Ground-space overlaps and the gap of a 5-state chain with a matrix-product ground state

On an infinite chain with the states |0⟩, |1⟩, |2⟩, |3⟩, |4⟩, Ω has amplitudes ⋯A(s₁)A(s₂)⋯, where
A(0) = [[0,1,0], [0,0,1], [−1,0,0]]
A(1) = [[0,0,1], [1,0,0], [0,2,0]]
A(2) = [[0,0,1], [2,0,0], [0,−1,0]]
A(3) = [[1,0,0], [0,−1,0], [0,0,−1]]
A(4) = [[0,1,0], [0,0,−2], [1,0,0]]
In H = Σhᵢ, each h projects 2 adjacent sites on the kernel of their density matrix in Ω. Bound the bulk gap Δ.

All bounds are rounded outwards (lower ones down, upper ones up). Percentages come from the printed bounds.

The entries of A(s₁)A(s₂) give the 2-site states that occur in Ω:
(1,1): |01⟩ + 2|02⟩ − |10⟩ + |14⟩ − |20⟩ + |24⟩ + |33⟩ + |41⟩ + 2|42⟩
(1,2): −|03⟩ + 2|11⟩ − |12⟩ + 2|21⟩ − |22⟩ + |30⟩ + |34⟩ − |43⟩
(1,3): |00⟩ − 2|04⟩ − |13⟩ − |23⟩ + |31⟩ + |32⟩ + |40⟩ − 2|44⟩
(2,1): −|00⟩ + |04⟩ + |13⟩ + 2|23⟩ − |31⟩ − 2|32⟩ + 2|40⟩ − 2|44⟩
(2,2): 2|01⟩ − |02⟩ + |10⟩ + |14⟩ + 2|20⟩ + 2|24⟩ + |33⟩ − 4|41⟩ + 2|42⟩
(2,3): −|03⟩ + |11⟩ + |12⟩ + 2|21⟩ + 2|22⟩ − |30⟩ + 2|34⟩ + 2|43⟩
(3,1): −|03⟩ + 2|11⟩ + 4|12⟩ − |21⟩ − 2|22⟩ + |30⟩ − |34⟩ + |43⟩
(3,2): −|00⟩ − |04⟩ − 2|13⟩ + |23⟩ − 2|31⟩ + |32⟩ + |40⟩ + |44⟩
(3,3): −|01⟩ − |02⟩ + 2|10⟩ − 4|14⟩ − |20⟩ + 2|24⟩ + |33⟩ + |41⟩ + |42⟩
They span 9 of 25 dimensions. Products of length 2 span all 3×3 matrices and 3 sites have exactly 9 zero-energy states. So on any longer stretch those differ only by their end indices, and Ω is the infinite chain's only one.

Lower bounds. Let εₘ be the least nonzero level of m consecutive terms with open ends. Terms more than 1 apart commute, so their products are ≥ 0, and ‖h‖ ≤ 1. Squaring the block and adding its translates, as Knabe did, then gives Δ ≥ (mεₘ − 1)/(m − 1), which no length below makes positive. A semidefinite program also finds a γ for which H² − γH splits into positive m-term pieces and positive distant products, so Δ ≥ γ.
m | largest matrix | εₘ ≥ | unknowns in the program | γ | seconds
2 | 42 | 0.1428 | 51 | fails (≈ −0.28) | 0.06
3 | 209 | 0.1594 | 2301 | 0.1229 | 6

The transfer map E(X) = ΣA(s)XA(s)ᵀ is [[1,2,2], [5,1,5], [2,5,1]] on X₁₁,X₂₂,X₃₃ and [[−1,−1,3], [0,1,−3], [0,1,−1]] on X₁₂,X₂₃,X₃₁ (likewise transposed). From (x + 4)(x + 1)³(x − 8)(x² + 2)² = 0 its top eigenvalue is λ = 8, with left eigenvector L = diag(1, 1, 1) and right R = diag(8, 15, 13). The next in modulus is −4, so the correlation length is 1.44.

Inner products of n-site ground states are entries of Eⁿ, here block by block:
E²: [[15,14,14], [20,36,20], [29,14,30]]; [[1,3,−3], [0,−2,0], [0,0,−2]]
E³: [[113,114,114], [240,176,240], [159,222,158]]; [[−1,−1,−3], [0,−2,6], [0,−2,2]]
They fix δ = ‖G_XY G_YZ − G_XYZ‖, where G projects on the zero-energy states of adjacent stretches X, Y, Z. Following Fannes, Nachtergaele and Werner, cover the chain by blocks XY of m terms, s = |X| = |Z| sites apart. Each is at least εₘ(1 − G), and those projectors add up to an operator with gap at least 1 − 2δ. Averaging over the s placements gives Δ ≥ (s/m)εₘ(1 − 2δ):
2+1+2 sites: δ ≤ 0.728, no bound
2+2+2 sites: δ ≤ 0.279, Δ ≥ (2/3)·0.1594·0.442 ≥ 0.0469
Nachtergaele's martingale method instead sorts an excitation by the leftmost site Z at which it leaves the ground space. If YZ has n sites and m terms, X is infinite and δ√n < 1, then Δ ≥ εₘ(1 − δ√n)²/m:
∞+2+1 sites: δ ≤ 0.282, δ√3 ≤ 0.489, Δ ≥ 0.1428·0.511²/2 ≥ 0.0186
∞+3+1 sites: δ ≤ 0.138, δ√4 ≤ 0.276, Δ ≥ 0.1594·0.724²/3 ≥ 0.0278

One site has density matrix [[36,0,0,0,−19], [0,81,−1,0,0], [0,−1,60,0,0], [0,0,0,36,0], [−19,0,0,0,75]]/288. A single mode Σₓe^(ikx)(Oₓ − ⟨O⟩)Ω is orthogonal to Ω, so Δ is at most its energy f/S, where f and S are the Fourier sums over all x of ⟨O₀†HOₓ⟩ and of the connected Cₓ = ⟨O₀†Oₓ⟩. Cₓ and S come from unrounded values. The 9 best distinct bounds from the |s⟩⟨t|, with k the best multiple of π/2 or π/3 for each O:
O | ⟨O⟩ | C₀, C₁, C₂ | f | k | S | Δ ≤
|1⟩⟨0| | 0 | 1/8, −1/576, −17/1024 | 0.1241 − 0.01209 cos k | π/2 | 769/4836 | 0.781
|1⟩⟨1| | 9/32 | 207/1024, −103/3072, 103/6144 | 0.2229 − 0.01969 cos k | π | 0.3363 | 0.722
|1⟩⟨2| | −1/288 | 0.208, −0.0156, 0.00997 | 0.2303 + 0.02081 cos k | π | 0.2807 | 0.747
|1⟩⟨4| | 0 | 25/96, −13/288, 89/9216 | 0.3062 − 0.01486 cos k | π | 0.3710 | 0.866
|2⟩⟨4| | 0 | 25/96, 17/384, −7/4608 | 0.286 + 0.00724 cos k | 0 | 0.343 | 0.855
|4⟩⟨0| | −19/288 | 0.121, −0.0152, 0.0107 | 0.12603 + 0.0091229 cos k | π | 0.19576 | 0.598
|4⟩⟨1| | 0 | 9/32, −13/288, 89/9216 | 0.2725 − 0.02858 cos k | π | 0.3919 | 0.769
|4⟩⟨2| | 0 | 5/24, 17/384, −7/4608 | 0.2177 + 0.01158 cos k | 0 | 0.2911 | 0.788
|4⟩⟨3| | 0 | 1/8, 29/2304, −1/18432 | 0.1215 + 0.008414 cos k | 0 | 355/2376 | 0.870
Optimizing a plane wave of one tensor that replaces the A's on 1, 2, 3 sites (36, 180, 900 parameters, 8 s) gives Δ ≤ 0.145, 0.134, 0.1328 at k = π.

So 0.1229 ≤ Δ ≤ 0.1328, a width of 7.5% of the upper bound. Overlapping blocks reach 35% of the upper bound, and the martingale method 21%.